⁹⁵Ag in the p1/2–g9/2 shell model with a contact force, spin 1/2

⁹⁵Ag is modelled as nine protons and ten neutrons outside an inert ⁷⁶Sr core, in the finite basis of the orbits 1p1/2 and 0g9/2 at ε = 0 and 0.9 MeV. They interact only through the contact force −C b³ δ(r₁ − r₂), for oscillator orbitals of length b, with C = 60 MeV for pairs of isospin 0 and 80 MeV for isospin 1. Bound E, the lowest of the 32 levels with spin I = 1/2 and either parity.

After allowing for any numerical error, bounds are rounded outwards (lower ones down, upper ones up). Gaps come from the printed numbers.

Diagonal elements of the interaction V, in MeV:
p1/2–p1/2, J = 0, 1: −1.44, −1.08
p1/2–g9/2, J = 4, 5: −0.76, −0.42 (T = 0) and 0, −0.46 (T = 1)
g9/2–g9/2, J = 0…9: −3.83, −1.48, −0.93, −0.64, −0.48, −0.52, −0.29, −0.57, −0.15, −1.04
Between J = 0 pairs in p1/2, g9/2, V ≈ [−1.44, −1.14; −1.14, −3.83].

Average over all determinants of protons (p1/2)² (g9/2)⁷, neutrons (p1/2)² (g9/2)⁸. Pair counts times means of the unrounded V, isospin 0 then 1, are 3·(−1.0804) + 3·(−1.4405) for p1/2–p1/2, 15·(−0.5729) + 45·(−0.2546) for p1/2–g9/2 and 30.8·(−0.7830) + 74.2·(−0.4254) for g9/2–g9/2. With Σε = 13.5, this centroid, taken without regard to spin, is −69.79.

H is the sum over 171 pairs of V + (ε₁ + ε₂)/18, whose lowest eigenvalues, with their (J, T), are at least −4.199 (0⁺, 1), −1.701 (1⁺, 0), −0.971 (0⁺, 1) and −0.942 (9⁺, 0). So E ≥ 171·(−4.199) ≥ −718.03. By Sasaki's bound one pair state holds at most (19 − 1)/2 = 9 pairs, so filling the multiplets gives E ≥ 27·(−4.199) + 27·(−1.701) + 27·(−0.971) + 90·(−0.942) ≥ −270.30.

Minimizing ⟨H⟩ over two-body density matrices that obey necessary conditions gives a lower bound. Coupled to good angular momentum, the matrix has 18 entries, with ⟨I²⟩ = 3/4 and ⟨T²⟩ ≥ 3/4. D, Q and G require ⟨O†O⟩ ≥ 0 for O = aa, a†a† and a†a, and T1 and T2 require ⟨O†O + OO†⟩ ≥ 0 for a†a†a† and a†a†a, in blocks labelled by the rank, parity and isospin of O. Where a row's optimum clearly violates a block not yet imposed, one is named.
conditions | blocks, largest size | E ≥ | gap | violated eigenvalue | time
D | 14, 2 | −453.56 | 4891% | G(1⁺, 0): −37 | 20 ms
DQ | 28, 2 | −95.56 | 235% | G(1⁺, 0): −0.77 | 30 ms
DG | 38, 2 | −82.04 | 59% | Q(6⁺, 1): −0.12 | 30 ms
DQG | 52, 2 | −81.29 | 50% | T2(9/2⁺, 1/2): −0.091 | 40 ms
+T1 | 93, 5 | −81.29 | 50% | T2(9/2⁺, 1/2): −0.091 | 0.1 s
+T2 | 140, 16 | −79.84 | 31% | – | 0.3 s
From above, diagonalization in the better parity sector (487 states, 0.2 s) gives −77.48. So −79.84 ≤ E ≤ −77.48 MeV, with the lower bound from the +T2 row, whose own certificate isn't printed. Gaps to that upper bound are shares of 7.69 MeV, the trial state's gain below the centroid.

In the trial state, the DQG certificate's squares make up its gap of 3.81 MeV (G 92%, Q 8%). Of its 24 G blocks, these matter most. Listed, from unrounded values, are the lowest eigenvalue at the DQ optimum, the MeV lost if the block is dropped, its squares' value in the trial state, and the main transitions in its leading square.
block | eigenvalue | loss | value | transitions
(5⁻, 0) | −0.46 | 1.3 | 1.26 | 57% g9/2→p1/2, 43% p1/2→g9/2
(1⁺, 0) | −0.77 | 1.0 | 0.68 | 60% p1/2→p1/2, 40% g9/2→g9/2
(5⁺, 0) | −0.25 | 0.36 | 0.04 | 100% g9/2→g9/2
(9⁺, 0) | −0.27 | 0.25 | 0.02 | 100% g9/2→g9/2
(3⁺, 0) | −0.17 | 0.20 | 0.02 | 100% g9/2→g9/2
(1⁺, 1) | −0.23 | 0.19 | 1.04 | 86% g9/2→g9/2, 14% p1/2→p1/2
(4⁻, 0) | −0.46 | 0.16 | 0.16 | 58% g9/2→p1/2, 42% p1/2→g9/2
(7⁺, 0) | −0.26 | 0.064 | 0.07 | 100% g9/2→g9/2

The orbits' occupations (uncertified), and the number of pairs in the fullest J = 0 isotriplet:
optimum | p1/2 | g9/2 | pairs
DQ | 2.98 | 16.02 | 8.39
DQG | 3.34 | 15.66 | 4.28
+T1 | 3.34 | 15.66 | 4.28
+T2 | 3.41 | 15.59 | 4.15
diagonalization | 2.73 | 16.27 | 3.90

With ⟨H⟩ ≤ −77.48 added, the last rung proves that the lowest state has, on average, 0.54 to 4.00 nucleons in p1/2 and 14.99 to 18.46 in g9/2.